Ternary alloy on the bcc lattice: how to share the energy among clusters

The infinite bcc lattice consists of the integer points (x, y, z) with all three coordinates even or all odd, with metric R² = x² + y² + z². Each site holds an atom X, Y or Z. An X or Y has the energy −μ, and a pair of them has V, labelled by its symmetry class and species. Z has no energy.

class | R² | example | pairs per site
1 | 3 | (0,0,0) to (1,1,1) | 4

Bound the ground-state energy per site, E₀, for (V₁_XX, V₁_YY, V₁_XY, μ_X, μ_Y) = (5, 3, −4, 11, 1), (3, 1, 1, 1, 7) and (2, 1, 2, 7, 4).

With θ and P the fractions of sites and of ordered pairs that hold those species, the energy per site is E = 4V₁_XX P₁_XX + 4V₁_YY P₁_YY + 8V₁_XY P₁_XY − μ_X θ_X − μ_Y θ_Y. If a cluster's energy ε averages to E over its symmetry images, then E₀ ≥ min ε. Equal shares divide each coefficient by the number of such terms in the cluster. Optimized shares, from a linear program, move weight between terms that are congruent under the lattice's symmetries. Consistent marginals also allow differences of congruent products that are not in H, which average to zero too. Every bound is checked exactly on all states. The clusters need not be nested, and a site's letter also stands for its value.

sites | cluster | terms in θ_X, θ_Y, P₁_XX, P₁_YY, P₁_XY | states up to symmetry
4 | a (0,0,0), b (2,0,0), c (1,−1,1), d (1,1,1) | 4, 4, 4, 4, 8 | 21
5 | a (0,0,0), b (2,2,0), c (1,1,1), d (2,0,2), e (0,2,2) | 5, 5, 4, 4, 8 | 45
6 | a (1,1,−1), b (0,0,0), c (2,0,0), d (0,2,0), e (2,2,0), f (1,1,1) | 6, 6, 8, 8, 16 | 126
8 | a (1,1,−1), b (0,0,0), c (2,0,0), d (0,2,0), e (1,−1,1), f (−1,1,1), g (1,1,1), k (0,0,2) | 8, 8, 13, 13, 26 | 771

The 4-site cluster can be checked by hand. The table below lists its states up to symmetry, with their sums of the terms in θ_X, θ_Y, P₁_XX, P₁_YY, P₁_XY, and their energies.
For (5, 3, −4, 11, 1), equal shares for (θ_X, θ_Y, P₁_XX, P₁_YY, P₁_XY) are (−11/4, −1/4, 5, 3, −4), which gives ε₁ ≥ −22.
For (3, 1, 1, 1, 7), equal shares are (−1/4, −7/4, 3, 1, 1), which gives ε₂ ≥ −7/2.
For (2, 1, 2, 7, 4), equal shares are (−7/4, −1, 2, 1, 2), which gives ε₃ ≥ −7/2.

abcd | sums of its terms | 4ε₁ | 4ε₂ | 4ε₃
ZZZZ | 0, 0, 0, 0, 0 | 0 | 0 | 0
ZZZX | 1, 0, 0, 0, 0 | −11 | −1 | −7
ZZZY | 0, 1, 0, 0, 0 | −1 | −7 | −4
ZZXX | 2, 0, 0, 0, 0 | −22 | −2 | −14
ZZXY | 1, 1, 0, 0, 0 | −12 | −8 | −11
ZZYY | 0, 2, 0, 0, 0 | −2 | −14 | −8
ZXZX | 2, 0, 1, 0, 0 | −2 | 10 | −6
ZXZY | 1, 1, 0, 0, 1 | −28 | −4 | −3
ZXXX | 3, 0, 2, 0, 0 | 7 | 21 | −5
ZXXY | 2, 1, 1, 0, 1 | −19 | 7 | −2
ZXYY | 1, 2, 0, 0, 2 | −45 | −7 | 1
ZYZY | 0, 2, 0, 1, 0 | 10 | −10 | −4
ZYXX | 2, 1, 0, 0, 2 | −55 | −1 | −2
ZYXY | 1, 2, 0, 1, 1 | −17 | −7 | −3
ZYYY | 0, 3, 0, 2, 0 | 21 | −13 | −4
XXXX | 4, 0, 4, 0, 0 | 36 | 44 | 4
XXXY | 3, 1, 2, 0, 2 | −26 | 22 | 7
XXYY | 2, 2, 0, 0, 4 | −88 | 0 | 10
XYXY | 2, 2, 1, 1, 2 | −24 | 8 | 6
XYYY | 1, 3, 0, 2, 2 | −22 | −6 | 5
YYYY | 0, 4, 0, 4, 0 | 44 | −12 | 0

For (5, 3, −4, 11, 1), take species Y where x ≡ 0 mod 2; otherwise species X (2-site cell). Its moments (θ_X, θ_Y, P₁_XX, P₁_YY, P₁_XY) are (1/2, 1/2, 0, 0, 1/2), so E₀ ≤ −22. The table gives a lowest state of each cluster under equal shares, and its lower bounds. Gaps, in brackets, are relative to the ordering energy (a uniformly random configuration’s energy minus this one’s), −4 + 22 = 18. Consistent marginals gain nothing over optimized shares on these clusters. An entry “same” repeats the bound to its left.

sites | lowest state | equal | optimized
4 | XXYY | −22 | same
5 | XXYXX | −25 (17%) | −22
6 | YXXXXY | −71/3 (9.3%) | −22
8 | XYYYXXXY | −22 | same

So E₀ = −22. On 5 sites equal shares pick XXYXX, which, averaged over the cluster's symmetries, gives ⟨aˣcʸ⟩ = 1 but ⟨aʸcˣ⟩ = 0 (aˣ is 1 if a holds X, and otherwise 0), although these are congruent.

For (3, 1, 1, 1, 7), take species Y where x ≡ 0 mod 2; otherwise species Z (2-site cell). Its moments are (0, 1/2, 0, 0, 0), so E₀ ≤ −7/2. Gaps, in brackets, are relative to the ordering energy, 7/2. Consistent marginals gain nothing over optimized shares on these clusters.

sites | lowest state | equal | optimized
4 | ZZYY | −7/2 | same
5 | YYZYY | −28/5 (60%) | −7/2
6 | ZYYYYZ | −14/3 (33%) | −7/2
8 | ZYYYZZZY | −7/2 | same

So E₀ = −7/2. On 5 sites equal shares pick YYZYY, which gives ⟨cʸ⟩ = 0 but ⟨aʸ⟩ = 1.

For (2, 1, 2, 7, 4), take species X where x ≡ 0 mod 2; otherwise species Z (2-site cell). Its moments are (1/2, 0, 0, 0, 0), so E₀ ≤ −7/2. Gaps, in brackets, are relative to the ordering energy, −5/9 + 7/2 = 53/18. Consistent marginals gain nothing over optimized shares on these clusters.

sites | lowest state | equal | optimized
4 | ZZXX | −7/2 | same
5 | XXZXX | −28/5 (71%) | −7/2
6 | ZXXXXZ | −14/3 (40%) | −7/2
8 | ZXXXZZZX | −7/2 | same

So E₀ = −7/2. On 5 sites equal shares pick XXZXX, which gives ⟨cˣ⟩ = 0 but ⟨aˣ⟩ = 1.

The linear programs for the two largest clusters took 0.06 s on 6 sites and 0.3 s on 8 sites.